³⁴P in Elliott's model with spin–orbit coupling: Casimir bounds

³⁴P is modelled as seven protons and eleven neutrons in the sd shell, a finite basis of six oscillator orbitals, outside ¹⁶O. In MeV,
H = −0.05 Q·Q − 0.5 Σl·s,
where Q = Σ √(16π/5) r²Y₂ is Elliott's quadrupole operator within the shell (oscillator length 1), and Σl·s is the spin–orbit coupling. Bound the ground-state energy E.

Bounds are rounded outwards (lower ones down, upper ones up). Gaps come from the printed numbers.

E is at least the sum of the terms' separate minima, which group theory bounds. Q·Q = 4C − 3L(L + 1) ≤ 4C, with the SU(3) Casimir C = λ² + μ² + λμ + 3λ + 3μ. The orbital symmetry is a Young diagram of 18 boxes, with at most four columns (for the four spin–isospin states), the first two holding at least 11. Its greatest C comes from giving its rows to orbitals (n_z, n_x, n_y) in an extreme order, with λ = Σ(n_z − n_x) and μ = Σ(n_x − n_y). For [4 4 4 3 2 1],
4·(2,0,0) + 4·(1,1,0) + 4·(0,2,0) + 3·(1,0,1) + 2·(0,1,1) + (0,0,2) = (15, 14, 7), so (λ, μ) = (1, 7) and C = 81.
Another order gives 4·(2,0,0) + 4·(1,1,0) + 4·(1,0,1) + 3·(0,2,0) + 2·(0,1,1) + (0,0,2) = (16, 12, 8), so (λ, μ) = (4, 4) and C = 72.
The six diagrams are:
diagram | quanta | (λ, μ) | C | −0.2 C
[4 4 4 3 2 1] | (15, 14, 7) | (1, 7) | 81 | −16.2
[4 4 3 3 3 1] | 4·(2,0,0) + 4·(1,1,0) + 3·(1,0,1) + 3·(0,2,0) + 3·(0,1,1) + (0,0,2) = (15, 13, 8) | (2, 5) | 60 | −12
[4 4 4 2 2 2] | 4·(2,0,0) + 4·(1,1,0) + 4·(1,0,1) + 2·(0,2,0) + 2·(0,1,1) + 2·(0,0,2) = (16, 10, 10) | (6, 0) | 54 | −10.8
[4 4 3 3 2 2] | 4·(2,0,0) + 4·(1,1,0) + 3·(1,0,1) + 3·(0,2,0) + 2·(0,1,1) + 2·(0,0,2) = (15, 12, 9) | (3, 3) | 45 | −9
[4 3 3 3 3 2] | 4·(2,0,0) + 3·(1,1,0) + 3·(1,0,1) + 3·(0,2,0) + 3·(0,1,1) + 2·(0,0,2) = (14, 12, 10) | (2, 2) | 24 | −4.8
[3 3 3 3 3 3] | 3·(2,0,0) + 3·(1,1,0) + 3·(1,0,1) + 3·(0,2,0) + 3·(0,1,1) + 3·(0,0,2) = (12, 12, 12) | (0, 0) | 0 | 0

Next, l·s is 1 in d5/2, 0 in s1/2 and −3/2 in d3/2. Filling in that order with protons and with neutrons, Σl·s ≤ [6·1 + 1·0] + [6·1 + 2·0 + 3·(−3/2)] = 15/2. Together, E ≥ −16.2 − 0.5·(15/2) = −19.95 MeV.

The density-matrix conditions DQG (⟨O†O⟩ ≥ 0 for O quadratic in the nucleon operators) and T1, T2 (⟨O†O + OO†⟩ ≥ 0 for cubic O), averaged over isospin with ⟨T²⟩ ≥ 6, treat the terms together. The caps Q·Q ≤ 324 and Σl·s ≤ 15/2 can be added to them. Gaps to the best upper bound are shares of the quadrupole energy's cap, 16.2 MeV, and the relaxations' means are uncertified.
method | bound | gap | ⟨Q·Q⟩ | ⟨Σl·s⟩ | time
separate minima | ≥ −19.95 | 22% | – | – | –
DQG | ≥ −21.84 | 34% | 428.57 | 0.81 | 80 ms
DQG, caps | ≥ −18.52 | 14% | 324.00 | 4.64 | 70 ms
DQG, T1, T2 | ≥ −19.79 | 21% | 386.81 | 0.88 | 0.7 s
DQG, T1, T2, caps | ≥ −18.18 | 11% | 324.00 | 3.95 | 0.7 s
Hartree–Fock | ≤ −14.32 | – | 272.90 | 1.37 | 0.2 s
diagonalization | ≤ −16.33 | – | 313.05 | 1.37 | 0.3 s

The DQG optimum exceeds Q·Q's cap by 104.57. Adding one cap alone raises its bound to −18.52 for Q·Q, and the other changes nothing to these digits. With T1 and T2, the optimum exceeds Q·Q's cap by 62.81. Bounding only the mean of T² admits states of lower isospin, for which these caps needn't hold. In the best trial state, the terms fall short of their caps by 0.05·(324 − 313.05) ≈ 0.55 MeV (Q·Q) and 0.5·(7.5 − 1.37) ≈ 3.07 MeV (Σl·s). In all, −18.18 ≤ E ≤ −16.33 MeV, with the lower bound from the row for DQG, T1, T2 and caps, whose own certificate isn't printed. Any other diagram raises the separate minima by at least 4.2, and E is at most 3.62 above them, so the ground state has weight at least 1 − 3.62/4.2 ≥ 0.13 in [4 4 4 3 2 1].